How small can Lr¹⁷⁺ be?

The lawrencium ion Lr¹⁷⁺ has 86 electrons and a fixed nucleus, with H = Σᵢ(−½∇ᵢ² − 103/rᵢ) + W (continuum, nonrelativistic, atomic units), where W sums 1/rᵢⱼ over 3655 pairs. What do bounds on energies prove about ⟨Σrᵢ⟩, ⟨Σrᵢ²⟩ and ⟨Σ1/rᵢ²⟩ in an exact ground state, of energy E?

Bounds are rounded outwards (lower ones down, upper ones up), as are the two percentages that pin ⟨Σ1/rᵢ²⟩. The gap and percentages come from the printed numbers.

The Hartree–Fock determinant [Xe] 4f¹⁴ 5d¹⁰ 5f⁸ ⁷F gives E ≤ −33468. So for an observable A and any number t, a lower bound L on H + tA gives, in the ground state, t⟨A⟩ ≥ L − E ≥ L + 33468. Smearing the 86 electrons to Gaussians of width s lowers their repulsion, and their difference from a screening charge (charges q shaped like exp(−r²/a²)) has a positive Coulomb energy. Dropping that square gives Onsager's inequality W ≥ Σᵢu(rᵢ) − D, with u(r) = maxₛ[Σq erf(r/√(a² + s²))/r − 1/(√(2π)s)] and D = ΣΣqq′/√(π(a² + a′²)). That leaves independent electrons, whose lowest levels we add up. At t = 0, (q, a) = (3.2, 0.019), (13.3, 0.067), (34.1, 0.2), (35, 0.54) gives D ≤ 11759.34 (the unrounded sum of self-energies near 215, 1053, 2319, 905 and cross terms near 690, 613, 234, 2426, 965, 2339). At a few radii, with one term for each Gaussian and the smeared electron's self-energy last, adding the terms as rounded:

r | best s | u(r) | screened charge 103 − ru
0.01 | 0.011 | 154 + 219 + 192 + 73 − 36 = 602 | 97.0
0.03 | 0.016 | 97 + 205 + 190 + 73 − 25 = 540 | 86.8
0.1 | 0.034 | 32.0 + 125.0 + 175.4 + 72.2 − 11.7 = 392.9 | 63.7
0.3 | 0.081 | 10.7 + 44.3 + 108.1 + 65.7 − 4.9 = 223.9 | 35.8
1 | 0.31 | 3.20 + 13.30 + 34.10 + 34.19 − 1.29 = 83.50 | 19.5

Lower bounds on the filled levels of −½∇² − 103/r + u are 1s² −4717.22, 2s² −854.54, 2p⁶ −832.54, 3s² −235.80, 3p⁶ −224.30, 3d¹⁰ −202.18, 4s² −73.59, 4p⁶ −67.94, 4d¹⁰ −57.15, 4f¹⁴ −42.06, 5s² −26.62, 5p⁶ −24.18, 5d¹⁰ −19.70, 5f⁸ −14.00, so E ≥ −22200.44 − 11759.34 ≥ −33960. That gap, 492 or 1.5% of the upper bound's size, gets divided by t, so t can't be small, while a large t distorts the atom.

The virial theorem puts the kinetic energy at T ≤ 33960. Hardy's inequality gives ⟨Σ1/rᵢ²⟩ ≤ 8T ≤ 271680. Filling oscillator shells, 2 × 1.5 + 6 × 2.5 + 12 × 3.5 + 20 × 4.5 + 30 × 5.5 + 16 × 6.5 = 419, gives ⟨Σrᵢ²⟩ ≥ 419²/2T ≥ 2.5. Filling hydrogenic ones gives ⟨Σ1/rᵢ⟩ ≤ 2√((2/2 + 8/8 + 18/18 + 32/32 + 26/50)T) ≤ 784, so ⟨Σrᵢ⟩ ≥ 86²/784 ≥ 9.4. Adding tA to the one-electron potential, and refitting the screening, gives, around the best t:

A | t | L | ⟨A⟩
Σ1/rᵢ² | −0.015 | −34874 | ≤ 93734
Σ1/rᵢ² | −0.03 | −35928 | ≤ 82000
Σ1/rᵢ² | −0.07 | −39895 | ≤ 91815
Σ1/rᵢ² | 0.03 | −32435 | ≥ 34433
Σ1/rᵢ² | 0.07 | −30825 | ≥ 37757
Σ1/rᵢ² | 0.15 | −28441 | ≥ 33513
Σrᵢ | 100 | −31359 | ≥ 21.0
Σrᵢ | 200 | −29073 | ≥ 21.9
Σrᵢ | 500 | −23101 | ≥ 20.7
Σrᵢ² | 100 | −32782 | ≥ 6.8
Σrᵢ² | 200 | −31884 | ≥ 7.9
Σrᵢ² | 500 | −29802 | ≥ 7.3

With the term 200r², (q, a) = (2.3, 0.016), (9.1, 0.052), (25.5, 0.14), (49.1, 0.34) gives D ≤ 13788.37 and, per electron, the lower bounds 1s² −4674.78, 2s² −814.17, 2p⁶ −791.87, 3s² −198.01, 3p⁶ −186.35, 3d¹⁰ −163.79, 4s² −32.02, 4p⁶ −26.51, 4d¹⁰ −16.19, 4f¹⁴ −2.45, 5s² 39.14, 5p⁶ 41.84, 5d¹⁰ 46.50, 5f⁸ 51.34, so H + tA ≥ −18095.40 − 13788.37 ≥ −31884. Hence ⟨Σrᵢ²⟩ ≥ (−31884 + 33468)/200 ≥ 7.9.

With the term 200r, (q, a) = (2.3, 0.016), (9.2, 0.051), (26.6, 0.14), (47.7, 0.33) gives D ≤ 14202.35 and, per electron, the lower bounds 1s² −4657.61, 2s² −792.06, 2p⁶ −770.75, 3s² −166.50, 3p⁶ −155.69, 3d¹⁰ −135.20, 4s² 10.23, 4p⁶ 15.39, 4d¹⁰ 24.88, 4f¹⁴ 37.13, 5s² 85.20, 5p⁶ 87.74, 5d¹⁰ 92.09, 5f⁸ 96.72, so H + tA ≥ −14870.06 − 14202.35 ≥ −29073. Hence ⟨Σrᵢ⟩ ≥ (−29073 + 33468)/200 ≥ 21.9.

The term −0.03/r² lowers the effective l of s states to √(¼ − 0.06) − ½ = −0.064. Then (q, a) = (3, 0.017), (12.6, 0.063), (33.7, 0.19), (36.3, 0.53) gives D ≤ 11888.64 and, per electron, the lower bounds 1s² −5451.95, 2s² −931.69, 2p⁶ −852.31, 3s² −253.21, 3p⁶ −228.18, 3d¹⁰ −203.45, 4s² −78.58, 4p⁶ −69.06, 4d¹⁰ −57.51, 4f¹⁴ −42.04, 5s² −28.05, 5p⁶ −24.46, 5d¹⁰ −19.76, 5f⁸ −13.97, so H + tA ≥ −24038.54 − 11888.64 ≥ −35928. Hence ⟨Σ1/rᵢ²⟩ ≤ (−35928 + 33468)/(−0.03) ≤ 82000.

For comparison, per electron in the determinant's (not canonical) orbitals:

subshell | ⟨1/r²⟩ | ⟨r⟩ | ⟨r²⟩
1s | 21026 | 0.0147 | 0.000287
2s | 2407 | 0.0611 | 0.00437
2p | 805 | 0.0515 | 0.00320
3s | 577 | 0.151 | 0.0258
3p | 193 | 0.143 | 0.0234
3d | 114 | 0.123 | 0.0175
4s | 165 | 0.314 | 0.111
4p | 55.3 | 0.312 | 0.110
4d | 31.6 | 0.305 | 0.106
4f | 20.1 | 0.285 | 0.0933
5s | 47.0 | 0.623 | 0.432
5p | 15.6 | 0.640 | 0.457
5d | 8.32 | 0.679 | 0.519
5f | 4.45 | 0.769 | 0.673
sum over all 86 | 56714 | 30.4 | 17.8

So ⟨Σ1/rᵢ²⟩, of which 1s supplies 74%, is pinned between 66% and 145% of the determinant's value. The bound on ⟨Σrᵢ⟩ reaches 72% (from T alone, 31%), and that on ⟨Σrᵢ²⟩, of which 5f supplies 30%, reaches 44% (from T alone, 14%). Neither gets an upper bound, since for t < 0 the energy is unbounded below.